The ⁷M terms of g¹⁰ with Coulomb repulsion in a trap: a test of Hund's first rule by pair counting

Ten electrons occupy the 18 states of one l = 4 shell, without spin–orbit coupling. With n_λ the number of pairs of orbital angular momentum λ,
H = 100 n₀ + 37 n₁ + 25 n₂ − 2 n₃ − 5 n₄ − 21 n₅ − 14 n₆ − 21 n₇ + 26 n₈,
scaled and rounded from Coulomb repulsion between nodeless oscillator orbitals, less its monopole part. Bound E, the lowest of the two ⁷M terms, and compare it with the term that Hund's rules pick.

Bounds are rounded outwards (lower ones down, upper ones up), and the certificate's collected terms down. Gaps and percentages come from the printed numbers.

Hund's term ⁹G occurs once and contains the determinant with m = 4, …, −4 up and m = 4 down. That has n₀ = 1/9, n₁ = 10/3, n₂ = 5/9, n₃ = 70/9, n₄ = 1, n₅ = 110/9, n₆ = 13/9, n₇ = 50/3 and n₈ = 17/9, so E(⁹G) = −450.

Minimizing ⟨H⟩ over mean n_λ ≥ 0, under conditions that every state obeys, bounds E from below. Of the 45 pairs, spin 3 makes Y = n₁ + n₃ + n₅ + n₇ = S(S + 1)/2 + 3·10·8/8 = 36 triplets. L = 9 fixes X = 2 n₁ + 6 n₂ + 12 n₃ + 20 n₄ + 30 n₅ + 42 n₆ + 56 n₇ + 72 n₈ at 90 + 10·8·20 = 1690. So E ≥ −882.0, at n₅ = 352/13, n₆ = 9 and n₇ = 116/13. The squares of the charge and spin multipoles of rank k ≤ 8 can't be negative: G_k = 10 + 2 Σ R_k n_λ ≥ 0 and G′_k = 30 + 2 (Σ_(λ odd) − 3 Σ_(λ even)) R_k n_λ ≥ 0, with the 6j symbol R_k = 9(−1)^λ{4 4 λ; 4 4 k}. The eight holes form pairs too. In a channel of w = 2λ + 1 (singlet) or 3(2λ + 1) (triplet) states, reordering the operators counts h_λ = n_λ + w(1 − 2·10/18) ≥ 0 of them, so n₀ ≥ 1/9, n₁ ≥ 1, n₂ ≥ 5/9, n₃ ≥ 7/3, n₄ ≥ 1, n₅ ≥ 11/3, n₆ ≥ 13/9, n₇ ≥ 5 and n₈ ≥ 17/9. With v particles unpaired (the seniority), the quasi-spin Casimir gives n₀ = (10 − v)(10 − v)/36. The levels divide into 1 with v = 6 and 1 with v = 8, so n₀ ≤ 4/9.

Each step imposes the violated condition that raises the bound most. Only the closest runners-up are named, and bounds come from the unrounded minima.
1. G₂ = 10 + (1540 n₀ + 1309 n₁ + 883 n₂ + 334 n₃ − 230 n₄ − 665 n₅ − 791 n₆ − 392 n₇ + 784 n₈)/770 is −27.2 there. Imposing G₂ ≥ 0 gives E ≥ −578.9, at n₂ ≈ 0.151, n₃ ≈ 11.45, n₄ ≈ 8.85 and n₇ ≈ 24.55. In its place, G₆ (which was −10) would give −781.9, n₈ ≥ 17/9 would give −806.5 and n₁ ≥ 1 would give −824.0.
2. G₄ = 10 + (2002 n₀ + 1001 n₁ − 299 n₂ − 949 n₃ − 467 n₄ + 581 n₅ + 721 n₆ − 784 n₇ + 196 n₈)/1001 is −24.3 there. Imposing G₄ ≥ 0 gives E ≥ −455.9, at n₁ = 9/7, n₂ ≈ 8.42, n₅ ≈ 13.42, n₇ = 511/24 and n₈ ≈ 0.582. In its place, n₈ ≥ 17/9 would give −536.0, n₅ ≥ 11/3 would give −550.2 and n₁ ≥ 1 would give −558.7.
3. G₆ = 10 + (2860 n₀ − 143 n₁ − 1469 n₂ + 442 n₃ + 1030 n₄ − 1205 n₅ + 601 n₆ − 152 n₇ + 16 n₈)/1430 is −12.3 there. Imposing G₆ ≥ 0 gives E ≥ −450.6, at n₂ ≈ 1.93, n₃ ≈ 9.75, n₅ ≈ 12.85, n₆ ≈ 2.79, n₇ ≈ 13.40 and n₈ ≈ 4.28. In its place, n₀ ≥ 1/9 would give −451.1.
4. Imposing n₀ ≥ 1/9 gives E ≥ −445.9, at n₀ = 1/9, n₂ ≈ 2.07, n₃ ≈ 9.45, n₅ ≈ 12.75, n₆ ≈ 2.74, n₇ ≈ 13.81 and n₈ ≈ 4.08. In its place, G₇ (which was −3.6) would give −449.4.
5. Imposing n₁ ≥ 1 gives E ≥ −444.8, at n₀ = 1/9, n₁ = 1, n₂ ≈ 2.71, n₃ ≈ 7.75, n₅ ≈ 11.23, n₆ ≈ 3.34, n₇ ≈ 16.02 and n₈ ≈ 2.84. In its place, G₇ (which was −3.4) would give −444.8.
6. Imposing n₄ ≥ 1 gives E ≥ −444.3, at n₀ = 1/9, n₁ = 1, n₂ ≈ 2.36, n₃ ≈ 7.34, n₄ = 1, n₅ ≈ 11.92, n₆ ≈ 2.37, n₇ ≈ 15.74 and n₈ ≈ 3.16.
Now all 25 hold. For a certificate, subtract the conditions with rounded multipliers, collect terms, and give all 45 pairs the lowest coefficient:
H ≥ H − 21.11 G₂ − 5.857 G₄ − 0.5471 G₆ − 41.89 h₀ − 1.121 h₁ − 0.4889 h₄ + 8.899 (Y − 36) − 0.003788 (X − 1690)
≥ −582.839 + 3.081 n₀ + 3.081 n₁ + 3.080 n₂ + 3.080 n₃ + 3.079 n₄ + 3.078 n₅ + 3.078 n₆ + 3.079 n₇ + 3.080 n₈
≥ −582.839 + 45·3.078 ≥ −444.4. The unrounded certificate, which isn't printed, proves the stronger −444.3.

The best ⁷M vector in 4 determinants, with n_λ ≈ 0.11, 2.68, 0.81, 6.88, 1.82, 11.36, 2.52, 15.08, 3.75, gives E ≤ −385.1. Its excess of 59.3 over −444.4 comes from the certificate's terms (multiplier times value in the unrounded state), led by 21.11·1.90 for G₂ (68%), 5.857·2.63 for G₄ (26%), 1.121·1.68 for h₁ (3%) and 0.5471·2.48 for G₆ (2%). The linear program (4 ms) leaves a gap of 91% of 64.9, that vector's distance to ⁹G. For O cubic in the fermion operators, O†O + OO† ≥ 0 has no three-body part. These T1 and T2 conditions (0.1 s) raise the bound to −425.0 (gap 61%).
So 25.0 ≤ E − E(⁹G) ≤ 64.9, with the lower bound from the run with T1 and T2, whose own certificate isn't printed. The ⁷M terms obey Hund's first rule, as is proved from step 4 on.

Lower and upper bounds on the lowest term of each of these types, measured from ⁹G:
term | how many | linear program | + T1, T2 | at most
⁷F | 4 | 5.4 | 24.4 | 40.4
⁷G | 3 | 5.4 | 23.3 | 59.5
⁷H | 4 | 5.5 | 23.2 | 48.6
⁷I | 3 | 5.5 | 23.5 | 55.5
⁷K | 3 | 5.6 | 24.0 | 65.0
⁷L | 2 | 5.6 | 24.5 | 67.4
⁷M | 2 | 5.7 | 25.0 | 64.9
⁷N | 1 | 5.8 | 25.9 | 78.3
⁷O | 1 | 5.8 | 27.3 | 49.0